Relaxation rate of a birth–death process with stimulated and spontaneous emission

A count n = 0, 1, 2, … rises by one at rate b(n) = 4n²/(n² + 9) + 0.5(n + 1) (cooperative self-activation + stimulated and spontaneous emission) and falls by one at rate d(n) = 2n + 3 min(n, 3) (decay + service). Bound the generator's gap Δ, with no cut-off on n.

Bounds are rounded outwards (lower ones down, upper ones up), and the constant B in Hardy's inequality is rounded up. Percentages come from the printed bounds.

For any observable f, the differences f(n+1) − f(n) decay under a tridiagonal matrix whose row n is −d(n), a(n) = b(n) + d(n+1), −b(n+1). Constants drop out, so its lowest level is Δ. A positive trial vector with successive ratios v(n) gives Chen's Barta-type bound Δ ≥ inf κ(n), κ = a(n) − d(n)/v(n−1) − b(n+1)v(n).
With v = 1, κ = (3n⁴ + 6n³ + 57n² − 90n + 198)/[2(n² + 9)(n² + 2n + 10)] for n ≥ 3, and runs 4.1, 3.67, 97/26, 0.94, 1.12, 1.24, …. Its least value is at n = 3, so Δ ≥ 0.94.
With v = 3/2, κ = (5n⁵ + 34n⁴ + 143n³ + 762n² + 18n + 3672)/[12(n² + 9)(n² + 2n + 10)] for n ≥ 3, and runs 3.4, 3.97, 395/78, 3.41, 3.81, 4.22, …. Its least value is at n = 0, so Δ ≥ 17/5.

From π(n+1)/π(n) = b(n)/d(n+1), the equilibrium π runs 0.895, 0.089, 0.013, 0.0023, …, with median 0. Hardy's inequality gives Δ ≥ 1/(4B), where B is the largest product of a tail's probability and the resistance Σ1/(πb) between it and the median. From the unrounded π, the largest is 0.105 × 2.23 for n ≥ 1. So Δ ≥ 1/(4 × 0.235) ≥ 1.06.

To force κ ≥ x, take p(n) = b(n+1)v(n) from the pivots p(n) = a(n) − x − b(n)d(n)/p(n−1):
n | b | d | a | p at x = 3.83, rounded down | at 3.84, up
0 | 0.5 | 0 | 5.5 | 1.67 | 1.66
1 | 1.4 | 5 | 11.4 | 3.378 | 3.344
2 | 71/26 | 10 | 461/26 | 5.816 | 5.725
3 | 4 | 15 | 21 | 6.853 | 6.68
4 | 5.06 | 17 | 24.06 | 7.677 | 7.343
5 | 101/17 | 19 | 458/17 | 8.407 | 7.729
6 | 6.7 | 21 | 29.7 | 9.133 | 7.656
7 | 214/29 | 23 | 939/29 | 9.965 | 6.371
8 | 1169/146 | 25 | 5111/146 | – | −0.2522
As p(7) ≥ (6/5)b(8), continue with v = 6/5. Then κ(8 + j) − 3.83 ≥ (70j⁵ + 2391j⁴ + 31944j³ + 199901j² + 503154j + 46350)/[300(j² + 16j + 73)(j² + 18j + 90)] ≥ 0, so Δ ≥ 3.83. The pivot −0.2522 shows that a finite block has a level at or below 3.84, so Δ ≤ 3.84.

The same two tests, with x optimized:
pivots kept | tail v | Δ ≥ | Δ ≤ | width over the best upper bound | seconds
2 | 8/5 | 3.51 | 4.49 | 26% | 0.2
5 | 11/8 | 3.814 | 3.94 | 3.3% | 0.2
7 | 5/4 | 3.8295 | 3.863 | 0.87% | 0.2
9 | 6/5 | 3.83155 | 3.8397 | 0.21% | 0.2
11 | 8/7 | 3.83205 | 3.8337 | 0.043% | 0.2
14 | 10/9 | 3.83207 | 3.83220 | 0.0034% | 0.2
16 | 11/10 | 3.83207 | 3.83210 | <0.001% | 0.2

So 3.83207 ≤ Δ ≤ 3.83210, a width of under 0.001% of the upper bound. Hardy reaches 28% of that bound, and v = 3/2 reaches 89%. The test function n has ⟨b⟩/Var n ≈ 0.620/0.159, about 1.02 times that bound (uncertified).